Two coupled potential curves

A particle on the line with two internal states has H = −d²/dx² + [[V₁, C], [C, V₂]] (ħ²/2m = 1), with V₁ = x² + x, V₂ = 9x² + 1 and C = 3. Enclose its lowest energy E₀.

Bounds are rounded outwards (lower ones down, upper ones up). Gaps and percentages come from the rounded numbers as printed.

Each channel obeys −d²/dx² ≥ W′ − W² with a W of its own. So with Uᵢ = Vᵢ + Wᵢ′ − Wᵢ², H ≥ E if U₁ > E and (U₁ − E)(U₂ − E) ≥ C² everywhere.

The uncoupled oscillators' W₁ = x + 1/2 and W₂ = 3x give the constants 3/4 and 4, so E₀ ≥ 19/8 − √((13/8)² + 9) = 19/8 − √745/8 > −1.04.

Take W₁ = 15x/16 + 1/4 and W₂ = 47x/16 + 1/4, and E = −1. Then
  U₁ − E = 31x²/256 + 17x/32 + 15/8 = (31/256)(x + 68/31)² + 641/496
  U₂ − E = 95x²/256 − 47x/32 + 39/8
  (U₁ − E)(U₂ − E) − C² = 2945x⁴/65536 + 79x³/4096 + 259x²/512 − 21x/128 + 9/64 = (2945/65536)x²(x + 632/2945)² + (49/1024)(x − 12/7)² + 343741x²/753920
so E₀ ≥ −1.

Upper bound. Put exp(−a(x − bᵢ)²/2) in channel i, with overlap exp(−a(b₁ − b₂)²/4). For a = 5/3, b₁ = −1/3 and b₂ = 0, the channels' energies are 5/6 + 3/10 − 2/9 = 41/45 and 5/6 + 27/10 + 1 = 68/15, and their coupling is 3e^(−5/108). So E₀ ≤ 49/18 − √((163/90)² + 9e^(−5/54)) < −0.66.

So −1.00 ≤ E₀ ≤ −0.66, a gap of 20% of the height above the lower adiabatic curve's minimum (1.72). Numerically (uncertified) E₀ ≈ −0.844. On the same scale the lower bounds −1.04 and −1.00 miss it by 11% and 9.1%, and the upper by 11%.